Bazley's bounds for two electrons on a sphere around a magnetic monopole

Two electrons on a sphere that is pierced evenly by five flux quanta have H = ½(π₁² + π₂²) + V, with V = 3/r along the chord r, for unit radius. For a radius of 3 bohr the energy is E/9 hartree. The π are kinetic momenta, every Landau level is kept, and there is no Zeeman term. E is the second level with total angular momentum 0, whose states are spatially antisymmetric.

Bounds are rounded outwards (lower ones down, upper ones up). Gaps and other percentages come from the printed numbers.

Write the state as f(r) times the free state in the lowest Landau level. On f, H = 5/2 + K + V, and means ⟨…⟩ have the weight r¹¹ on [0, 2]. Here Krᵏ = ¼k(k + 12) rᵏ − k(k + 10) rᵏ⁻², so Kr² = −24 + 7r² and Kr⁴ = −56r² + 16r⁴. ⟨Krᵏ⟩ = 0 and ⟨r⟩ = 24/13 give ⟨r⁻¹⟩ = 6/11, ⟨r²⟩ = 24/7, ⟨r³⟩ = 32/5, ⟨r⁴⟩ = 12, ⟨r⁵⟩ = 384/17, ⟨r⁶⟩ = 128/3, ⟨r⁷⟩ = 1536/19, ⟨r⁸⟩ = 768/5 and ⟨r⁹⟩ = 2048/7.

K has eigenfunctions f₀ = 1, f₁ = 1 − (7/24)r² and f₂ = 1 − (2/3)r² + (3/28)r⁴, at 0, 7 and 16, and ⟨f₁²⟩ = ⟨1 − (7/12)r² + (49/576)r⁴⟩ = 1 − 2 + 49/48 = 1/48 and ⟨f₂²⟩ = ⟨1 − (4/3)r² + (83/126)r⁴ − (1/7)r⁶ + (9/784)r⁸⟩ = 1 − 32/7 + 166/21 − 128/21 + 432/245 = 1/735. If P projects on the first n, Schwarz's inequality gives Bazley's V ≥ P(PV⁻¹P)⁻¹P. K plus this smaller operator is an n × n matrix with all other levels untouched, so its levels are lower bounds. V⁻¹ = r/3 needs
⟨f₀|r|f₀⟩ = ⟨r⟩ = 24/13
⟨f₀|r|f₁⟩ = ⟨r − (7/24)r³⟩ = 24/13 − 28/15 = −4/195
⟨f₁|r|f₁⟩ = ⟨r − (7/12)r³ + (49/576)r⁵⟩ = 24/13 − 56/15 + 98/51 = 38/1105
⟨f₀|r|f₂⟩ = ⟨r − (2/3)r³ + (3/28)r⁵⟩ = 24/13 − 64/15 + 288/119 = −8/23205
⟨f₁|r|f₂⟩ = ⟨r − (23/24)r³ + (19/63)r⁵ − (1/32)r⁷⟩ = 24/13 − 92/15 + 2432/357 − 48/19 = −172/146965
⟨f₂|r|f₂⟩ = ⟨r − (4/3)r³ + (83/126)r⁵ − (1/7)r⁷ + (9/784)r⁹⟩ = 24/13 − 128/15 + 5312/357 − 1536/133 + 1152/343 = 15128/7201285.
Normalized, V⁻¹ ≈ [[0.6154, −0.04737, −0.003116], [−0.04737, 0.5502, −0.07328], [−0.003116, −0.07328, 0.5147]], which is inverted before rounding.
For n = 2, inverting and adding K gives [[1.6358, 0.1408], [0.1408, 8.8296]], with second eigenvalue 5.2327 + √(3.5969² + 0.1408²) ≈ 8.832 < 16, so E − 5/2 ≥ 8.832.
For n = 3, inverting and adding K gives [[1.636, 0.145, 0.031], [0.145, 8.865, 0.266], [0.031, 0.266, 17.981]], with second eigenvalue 8.860 < 27, so E − 5/2 ≥ 8.860.

From above, ⟨1/r − (7/24)r⟩ = 6/11 − 7/13 = 1/143 and ⟨1/r − (7/12)r + (49/576)r³⟩ = 6/11 − 14/13 + 49/90 = 167/12870 give the Ritz matrix [[1.6364, 0.1453], [0.1453, 8.8685]], with second eigenvalue 5.25245 + √(3.61605² + 0.1453²) ≈ 8.871. Here are the bounds on E − 5/2, with gaps relative to V's shift of this level, about 1.86.
n | lower | upper | gap
2 | 8.832 | 8.872 | 2.2%
3 | 8.8604 | 8.8628 | 0.13%
4 | 8.86224 | 8.86254 | 0.016%
8 | 8.8625109 | 8.8625122 | 7.0×10⁻⁵%
16 | 8.8625120812 | 8.8625120835 | 1.2×10⁻⁷%
The last step divides the gap by (7.0×10⁻⁵)/(1.2×10⁻⁷) ≈ 583 ≈ 2^9.2, and 95% of the rest is the lower bound's, measured from the middle of the final enclosure. Even functions miss the cusp f′(0)/f(0) = 3/11. Inner projections and Rayleigh–Ritz on 6 powers of r, odd ones included (20 ms), give 8.86251208336 ≤ E − 5/2 ≤ 8.86251208339. Altogether 11.36251208336 ≤ E ≤ 11.36251208339.